Ising model on the close-packed bilayer, with J₁, J₁′, J₃ and Y

The infinite close-packed bilayer consists of the integer points (x, y, z) with z = 0 or 1 and x − y ≡ z mod 3, with metric R² = x² + xy + y² + 2z². Each site has a spin σ = ±1, and H = Σ J σᵢσⱼ + Σ Y σᵢσⱼσₖσₗ, counting each pair once, with couplings labelled by symmetry class. Y acts on every image of the regular tetrahedron (2,−1,0), (0,0,0), (1,1,0), (1,0,1) (1 per site).

class | R² | example | pairs per site
1 | 3 | (0,0,0) to (1,1,0), Δz = 0 | 3
1′ | 3 | (0,0,0) to (1,0,1), Δz = ±1 | 3/2
3 | 9 | (0,0,0) to (3,0,0), Δz = 0 | 3

Bound the ground-state energy per site, E₀, for (J₁, J₁′, J₃, Y) = (−6, 1, 4, −2), (−5, 5, 3, −3), (10, −3, −1, 3) and (4, 1, −2, 1).

With spatial averages C = ⟨σᵢσⱼ⟩ and U = ⟨σᵢσⱼσₖσₗ⟩, the energy per site is E = 3J₁C₁ + (3/2)J₁′C₁′ + 3J₃C₃ + YU. An inequality that holds in every state of a small cluster can be averaged over all the cluster's symmetry images. That makes it a linear constraint on these moments in any configuration, periodic or not. Below, a, b, c, … are the values on a cluster's sites, in order, and brackets give the classes of their pairs. Each step adds a constraint that the last optimum violates, and minimizes E again. The steps were picked from a wider search, with the final certificate known.

For (−6, 1, 4, −2), E = −18C₁ + (3/2)C₁′ + 12C₃ − 2U. Term by term, E ≥ −67/2 at the moments (C₁, C₁′, C₃, U) = (1, −1, −1, 1).
On the triangle a (0,0,0), b (3,0,0), c (1,1,0) [ac, bc in class 1; ab in 3], ⟨(a+b−c)²⟩ = 3 − 4C₁ + 2C₃ ≥ 1, as the sum is odd, so L₁ = 1 − 2C₁ + C₃ ≥ 0. It was −2 at the last optimum; now linear programming gives E ≥ −31/2 at (0, −1, −1, 1).
On the equilateral triangle a (0,0,0), b (3,0,0), c (0,3,0) [all pairs in class 3], (a+b+c)² ≥ 1 gives L₂ = 1 + 3C₃ ≥ 0. It was −2; now E ≥ −27/2 at (1/3, −1, −1/3, 1).
On (0,0,0), (1,1,0), (1,0,1) [ab in 1; ac, bc in 1′], (a+b+c)² ≥ 1 gives L₃ = 1 + C₁ + 2C₁′ ≥ 0. It was −2/3; now E ≥ −13 at (1/3, −2/3, −1/3, 1).
On the regular tetrahedron a (2,−1,0), b (0,0,0), c (1,1,0), d (1,0,1), add these lines, whose means follow the arrows:
  −(ab + ac + bc) → −3C₁
  ad + bd + cd → 3C₁′
  −3abcd → −3U
Over 2⁴ states the least sum is −3, so L₄ = 1 − C₁ + C₁′ − U ≥ 0. It was −1; now E ≥ −23/2 at (1/3, 1/3, −1/3, 1).
The certificate is E + 23/2 = (33/4)L₁ + (5/4)L₂ + (3/2)L₄ + (1/2)(1 − U), in which no term is negative. From above, a search of periodic cells suggests σ = −1 only where x − y + 2z ≡ 0, 1 mod 4 (8-site cell). Per cell 8 of 24, 4 of 12 and 16 of 24 pairs are antiparallel, which matches the optimum, so E₀ = −23/2.
Relative to the ordering energy (a uniformly random configuration’s energy minus this one’s), 23/2, the gap went 191%, 35%, 17%, 13%, 0, and dropping one constraint reopens it to 96% (L₁), 22% (L₂) or 13% (L₄). For general couplings the multipliers are (−6J₁ − 3J₁′)/4 on L₁, (2J₁ + J₁′ + 4J₃)/4 on L₂, 3J₁′/2 on L₄ and (−3J₁′ − 2Y)/2 on (1 − U). Varying J₁′ alone, the proof holds for 0 ≤ J₁′ ≤ 4/3. Above 4/3 the structure is beaten by σ = −1 only where x − y + z ≡ 0, 1 mod 4 (8-site cell), with moments (1/3, −2/3, −1/3, 0).

For (−5, 5, 3, −3), E = −15C₁ + (15/2)C₁′ + 9C₃ − 3U. With L₁ to L₄, E ≥ −13 at (1/3, −2/3, −1/3, 0).
The certificate is E + 13 = (57/8)L₁ + (5/8)L₂ + (9/4)L₃ + 3L₄. Take σ = −1 only where x − y + z ≡ 0, 1 mod 4 (8-site cell). Per cell 8 of 24, 10 of 12 and 16 of 24 pairs are antiparallel, which matches the optimum, so E₀ = −13.
Relative to the ordering energy, 13, dropping one constraint reopens the gap to 73% (L₁), 9.6% (L₂), 12% (L₃) or 27% (L₄). As U = (3/4)L₁ − (1/4)L₂ + (1/2)L₃ − L₄, any configuration within ε of E₀ has −(2/5)ε ≤ U ≤ (2/9)ε.

For (10, −3, −1, 3), E = 30C₁ − (9/2)C₁′ − 3C₃ + 3U. With L₁ to L₄, E ≥ −81/2 at (−1, 1, 1, −1).
On (0,0,0), (1,1,0), (−1,2,0) [all pairs in class 1], (a+b+c)² ≥ 1 gives L₅ = 1 + 3C₁ ≥ 0. It was −2; now E ≥ −41/2 at (−1/3, 1, 1, −1).
On the sites of L₃, (a+b−c)² ≥ 1 gives L₆ = 1 + C₁ − 2C₁′ ≥ 0. It was −4/3; now E ≥ −35/2 at (−1/3, 1/3, 1, −1).
On a (2,−1,0), b (0,0,0), c (3,0,0), d (1,1,0), e (1,0,1), f (0,2,1) [ab, ac, ad, bd, cd, ef in 1; ae, be, de, df in 1′; bf, ce in a further class 2, with R² = 6; bc in 3; af, cf in a further class 3′, with R² = 9], ⟨(a+2b−c+d−2e−f)²⟩ = 12 + 10C₁ − 18C₁′ − 4C₃, so L₇ = 6 + 5C₁ − 9C₁′ − 2C₃ ≥ 0. It was −2/3; now E ≥ −103/6 at (−1/3, 7/27, 1, −1).
On the regular tetrahedron a (2,−1,0), b (0,0,0), c (1,1,0), d (1,0,1) [ab, ac, bc in 1; ad, bd, cd in 1′; abcd in U], ⟨(1−a)(1−b)(1−c)(1−d) + (1+a)(1+b)(1+c)(1+d)⟩ = 2 + 6C₁ + 6C₁′ + 2U, so L₈ = 1 + 3C₁ + 3C₁′ + U ≥ 0. It was −2/9; now E ≥ −33/2 at (−1/3, 1/3, 2/3, −1).
On a (0,0,0), b (1,1,0), c (−1,2,0), d (0,3,0), e (1,0,1), f (0,2,1), add:
  2ef + ab + ac + bc → 5C₁
  −(bf + cf) − 2(ae + be) − 3df → −9C₁′
  −4ad → −4C₃
  2af − 2ce → 0, in class 2
  bcdf → U
Over 2⁶ states the least sum is −7, so L₉ = 7 + 5C₁ − 9C₁′ − 4C₃ + U ≥ 0. It was −4/3; now E ≥ −31/2 at (−1/3, 1/3, 1/3, −1).
The certificate is E + 31/2 = 8L₅ + (3/4)L₈ + (3/4)L₉ + (3/2)(1 + U). Take σ = −1 only where y ≡ 0, 1 mod 4 (8-site cell). Per cell 16 of 24, 4 of 12 and 8 of 24 pairs are antiparallel, which matches the optimum, so E₀ = −31/2.
Relative to the ordering energy, 31/2, the gap went 161%, 32%, 13%, 11%, 6.5%, 0, and dropping one constraint reopens it to 45% (L₅), 4.3% (L₈) or 6.5% (L₉). The simpler choice of σ = −1 only where x ≡ 0 mod 3 (6-site cell) has moments (−1/3, 1/9, 1, −1/3), so the certificate's nonzero term is 1 + U = 2/3, and it lies (3/2)·(2/3) = 1 above the lower bound.

For (4, 1, −2, 1), E = 12C₁ + (3/2)C₁′ − 6C₃ + U. With L₁ to L₉, E ≥ −61/6 at (−1/3, 1/9, 1, −1/3).
The certificate is E + 61/6 = (35/12)L₅ + (7/8)L₈ + (1/8)L₉ + (11/2)(1 − C₃). Take σ = −1 only where x ≡ 0 mod 3 (6-site cell). Per cell 12 of 18, 4 of 9 and 0 of 18 pairs are antiparallel, which matches the optimum, so E₀ = −61/6.
Relative to the ordering energy, 61/6, dropping one constraint reopens the gap to 33% (L₅), 13% (L₈) or 2.2% (L₉). For general couplings the multipliers are (12J₁ + J₁′ − 14Y)/12 on L₅, (J₁′ + 6Y)/8 on L₈, (2Y − J₁′)/8 on L₉ and (J₁′ − 6J₃ − 2Y)/2 on (1 − C₃). Varying J₁′ alone, the proof holds for −6 ≤ J₁′ ≤ 2. Above 2 the structure is beaten by σ = −1 only where 3x + z ≡ 0, 1, 4 mod 9 (6-site cell), with moments (−1/3, −1/9, 1, 1/3).

The searches whose results were kept took 0.9 s.